Extinction rate of a population with threshold infection and pair annihilation

Each site of an infinite chain is empty (0) or holds a particle (1). Strings of adjacent sites change as follows:
1 → 0 at rate 1
100 → 110, 001 → 011 and 101 → 111 at rate 0.75 each
11 → 00 at rate 0.25
Bound the gap α above the empty state: the supremum of the rates at which the mean particle number decays exponentially from every finite start.

Bounds are rounded outwards (lower ones down, upper ones up). The percentage width comes from the printed bounds.

Let [w] count the occurrences of a pattern w, with * for any site, and let a prime denote the expected rate of change. Empty sites can be eliminated, as in [10] = [1] − [11]. Then
[1]′ = 0.5[1] − 2[11] − 0.75[1*1] + 0.75[111]
[11]′ = 1.5[1] − 3.75[11] − 0.5[111]
[1*1]′ = 1.5[11] − 2[1*1] − 2[111] + 1.5[1**1] − 1.75[1*11] − 1.75[11*1] + 1.5[1111]
[111]′ = 1.5[11] + 0.75[1*1] − 5.75[111] − 0.5[1111]

Lower bounds. These equations need not close. It is enough to find a combination F, at least a multiple of the particle number, with F′ ≤ −γF in every finite configuration; then α ≥ γ.
- F = [1] has F′ = 0.5[1] − 2[11] − 0.75[1*1] + 0.75[111]. On the configurations 1, 11, 101, 111, 1001, 1011, 1101, 1111, −F′/F is −0.50, 0.50, −0.13, 0.83, −0.50, 0.42, 0.42, 1.00. In general −F′ + 0.5F = 2[11] + 0.75[101] ≥ 0, which does not show decay.
- F = 2[1] − [11] = [1] + [01] has F′ = −0.5[1] − 0.25[11] − 1.5[1*1] + 2[111]. On the configurations 1, 11, 101, 111, 1001, 1011, 1101, 1111, −F′/F is 0.25, 0.42, 0.63, 0.38, 0.25, 0.65, 0.65, 0.35. In general −F′ − 0.25F = 0.5[011] + 1.5[101] ≥ 0, so α ≥ 0.25.
- F = 100[1] − 59[11] − 26[1*1] + 27[111] = 42[1] + 31[01] + 26[001] + [010] has F′ = −38.5[1] + 22.75[11] − 2.75[1*1] + 1.25[111] − 39[1**1] + 45.5[1*11] + 45.5[11*1] − 52.5[1111]. On the configurations 1, 11, 101, 111, 1001, 1011, 1101, 1111, −F′/F is 0.39, 0.38, 0.46, 0.39, 0.58, 0.41, 0.41, 0.40. In general −F′ − 0.38F = 0.15[1] + 0.35[010] + 1.14[111] + 0.37[0011] + 6.5[0101] + 39[1001] + 6.13[1010] + 0.5[1111] ≥ 0, so α ≥ 0.38.

Upper bounds. Ending the process once its particles span more than 3 sites only speeds the decay. The shapes 1, 11, 101, 111 then have the generator G = [[−2.5,1.5,0,0], [2,−3.75,0,1.5], [2,0,−4.25,0.75], [0.5,2,1,−5]]. The vector f = (25, 28, 19, 21) has −Gf = (20.5, 23.5, 15, 17.5) ≤ 0.840f, so α ≤ 0.840. Widths 2, 4, 6, 9, 12 with f optimized give 1.29, 0.633, 0.483, 0.425, 0.4122 (the last in 4 s).

An F with F′ ≥ −γF likewise gives α ≤ γ. Linear programs over the patterns up to each length, verified in integers, give:
length | α ≥ | α ≤ | seconds
1 | fails (≈ −0.50) | 1.50 | 0.2
2 | 0.250 | 0.900 | 0.2
3 | 0.386 | 0.604 | 0.2
4 | 0.4032 | 0.499 | 0.2
5 | 0.4070 | 0.457 | 0.3
6 | 0.4079 | 0.436 | 0.6
8 | 0.4084 | 0.4177 | 10

So 0.4084 ≤ α ≤ 0.4122, a width of 0.92% of the upper bound. Of the lengths tried, 2 is the first to prove exponential extinction.